Heat-bath dynamics of sequences of 3 letters with forbidden neighbours

Each site of an infinite chain holds one of a, b, c. There may be no string bc or cb. A configuration's weight has a factor 3 for each a. At rate 1 each site is redrawn given all the others. Bound the generator's gap Δ in equilibrium.

All bounds are rounded outwards (lower ones down, upper ones up). The percentage width comes from the printed bounds, as does the percentage after “at least”, which is rounded down.

Minus the generator is H = Σhᵢ, with projectors hᵢ = 1 − (conditional average over site i). In each context, with a dot for that site, the odds of a:b:c are
3:1:1 in a·a
3:1:0 in a·b b·a b·b
3:0:1 in a·c c·a c·c
Elsewhere its value is forced.
The moves connect all fillings of 2 or more sites, so only constants are invariant.

Path coupling gives Δ ≥ κ if a one-site difference between two copies always heals faster, by κ, than it spreads. The same update rule extends to forbidden configurations, so the copies may pass through those. The difference heals at rate 1, and spreads at the total variation by which it shifts a neighbour's law. When the site beyond is a, b, c, that is:
difference | either side | worst total
a/b | 1/5, 0, 1/4 | 1/2
a/c | 1/5, 1/4, 0 | 1/2
b/c | 1/4, 1/4, 1/4 | 1/2
So κ = 1 − 1/2 = 1/2.

On 2 free sites (in parentheses) between fixed ones, the nonzero blocks of H are
a(aa,ab,ac,ba,bb,ca,cc)a: [[16,−4,−4,−4,0,−4,0], [−12,21,−4,0,−5,0,0], [−12,−4,21,0,0,0,−5], [−12,0,0,21,−5,−4,0], [0,−15,0,−15,30,0,0], [−12,0,0,−4,0,21,−5], [0,0,−15,0,0,−15,30]]/20, eigenvalues 0, 3/4, 17/20, 23/20, 5/4, …
a(aa,ab,ba,bb,ca)b (and 3 more with this spectrum): [[13,−5,−4,0,−4], [−15,20,0,−5,0], [−12,0,21,−5,−4], [0,−15,−15,30,0], [−12,0,−4,0,16]]/20, characteristic polynomial x(x − 1)(x − 2)(20x² − 40x + 19), eigenvalues 0, (10 − √5)/10, 1, (10 + √5)/10, 2
b(aa,ab,ba,bb)b (and 1 more with this spectrum): [[2,−1,−1,0], [−3,4,0,−1], [−3,0,4,−1], [0,−3,−3,6]]/4, eigenvalues 0, 1 (×2), 2
b(aa,ac,ba)c (and 1 more with this spectrum): [[2,−1,−1], [−3,3,0], [−3,0,3]]/4, eigenvalues 0, 3/4, 5/4

A short certificate, checked exactly, is M = {h₁,h₂} + ΣᵢΣ_P aᵢ(P) Pᵢ ≥ 0, where h = ΣP, with one projector P for each context:
context | a₁, a₂ | 1 − Σa
a·a, a·b, a·c, b·a, c·a | 1/4, 1/4 | 1/2
b·b, c·c | 1/3, 1/6 | 1/2
The anticommutators have total weight 1 at distance 1, as in H², and farther terms commute and have products ≥ 0. So the translates of M add up to at most H² − (1/2)H, and Δ ≥ 1/2.

The transfer matrix on a, b, c is [[3,1,1], [3,1,0], [3,0,1]]. From (x − 1)(x² − 4x − 3) = 0 its top eigenvalue is 2 + √7, with left vector (1, 0.2743, 0.2743) and right (1, 0.8229, 0.8229). Unrounded, these give P(aa) = 0.445, P(ab) = 0.122, P(ac) = 0.122, P(ba) = 0.122, P(bb) = 0.0335, P(ca) = 0.122, P(cc) = 0.0335.

Upper bounds. A test function Σₓe^(ikx)uₓ gives Δ ≤ f/S, its Dirichlet form over its variance, per site. Below, [w] is 1 where the string w occurs and 0 elsewhere. For u = [b] − [c] at k = 0, f sums probability × rate × |change|² over one direction of each move that contributes: a(b→a)a 0.095767 × 3/5 × 1; a(b→a)b 0.026268 × 3/4 × 1; a(c→a)a 0.095767 × 3/5 × 1; a(c→a)c 0.026268 × 3/4 × 1; a(c→b)a 0.095767 × 1/5 × 4; b(b→a) 0.033473 × 3/4 × 1; c(c→a) 0.033473 × 3/4 × 1. S is the Fourier sum of the covariances at all distances, and both come from unrounded values. The best few distinct bounds from each length of string, with k the best multiple of π/2 or π/3 for each u:
u | mean | covariance at distance 0, 1, … | k | S | f | Δ ≤
[a] | 0.689 | 0.214, −0.0298, 0.00414 | π | 0.2835 | 0.2045 | 0.722
[b] | 0.156 | 0.131, 0.00929, 0.00464 | 0 | 0.1609 | 0.1214 | 0.755
[a] − [b] | 0.533 | 0.560, −0.0503, 0.0129 | π | 0.6880 | 0.5305 | 0.772
[b] − [c] | 0 | 0.311, 0.0669, 0.0144 | 0 | 0.4816 | 0.2811 | 0.584
[aa] | 0.445 | 0.247, 0.0894, −0.0124 | 2π/3 | 0.174 | 0.194 | 1.12
[ab] | 0.122 | 0.107, −0.0149, 0.00207 | 0 | 0.0810 | 0.0820 | 1.02
[aaa] | 0.287 | 0.205, 0.103, 0.0373 | π | 0.0853 | 0.113 | 1.33
[aba] | 0.0958 | 0.0866, −0.00917, 0.00414 | π | 0.1146 | 0.1227 | 1.08
Optimizing u on 2, 3, 4, 5, 6 sites (4, 10, 24, 58, 140 parameters, 0.2 s) gives Δ ≤ 0.5838, 0.580136, 0.580124, 0.580123, 0.580123 at k = 0.

Lower bounds. Let εₘ be the least nonzero level of m consecutive terms with the worst fixed boundary. Terms more than 1 apart commute, so their products are ≥ 0, and ‖h‖ ≤ 1. Squaring the block and adding its translates, as Knabe did, then gives Δ ≥ (mεₘ − 1)/(m − 1). Gosset and Mozgunov's weights j(m + 1 − j) on the terms give (25/21)(ε₄ − 1/5) at m = 4. More flexibly, a semidefinite program makes Σᵢⱼhᵢhⱼ/(m − |i − j|) − γΣhᵢ/m + Y⊗1 − 1⊗Y ≥ 0 on the block, where Y acts on the excited states of m − 1 terms, within each class of strings that they connect. Over all translates Y cancels and only distant products are missing, so H² ≥ γH and Δ ≥ γ.
m | largest matrix | εₘ ≥ | that boundary | Knabe | Gosset–Mozgunov | unknowns in Y | γ | seconds
2 | 7 | 3/4 | a…a | 1/2 | 1/2 | 9 | 0.500 | 0.05
3 | 17 | 0.6774 | a…a | 0.5161 | 0.524 | 79 | 0.5768 | 0.07
4 | 41 | 0.6444 | a…a | 0.525 | 0.529 | 528 | 0.57999 | 0.3
5 | 99 | 0.6260 | a…a | 0.5325 | 0.528 | 3244 | 0.580120 | 8
6 | 239 | 0.6146 | a…a | 0.537 | 0.526 | – | not run | 0.1

What mattered at m = 4. Each version of that inequality is limited by a worst block state (uncertified), whose products at distance 0, 1, … add up to about the best γ, in units of its energy. With Y = 0 it has 15, 35, 35, 15% of its energy on successive terms, whereas Y forces equal shares.
version | % of its energy in the leading contexts | products by distance | γ
Y = 0 | a·a: 72, a·b: 6, a·c: 6, b·a: 6, the rest: 10 | 1.000, −0.478, 0.008, ≈0 | 0.529
no products beyond distance 1 | a·a: 69, a·b: 7, a·c: 7, b·a: 7, the rest: 10 | 1.000, −0.453 | 0.546
full | a·a: 69, a·b: 7, a·c: 7, b·a: 7, the rest: 10 | 1.000, −0.428, 0.008, ≈0 | 0.57999

So 0.580120 ≤ Δ ≤ 0.580123, a width of under 0.001% of the upper bound. The level ε₆ exceeds Δ by at least 5.9%.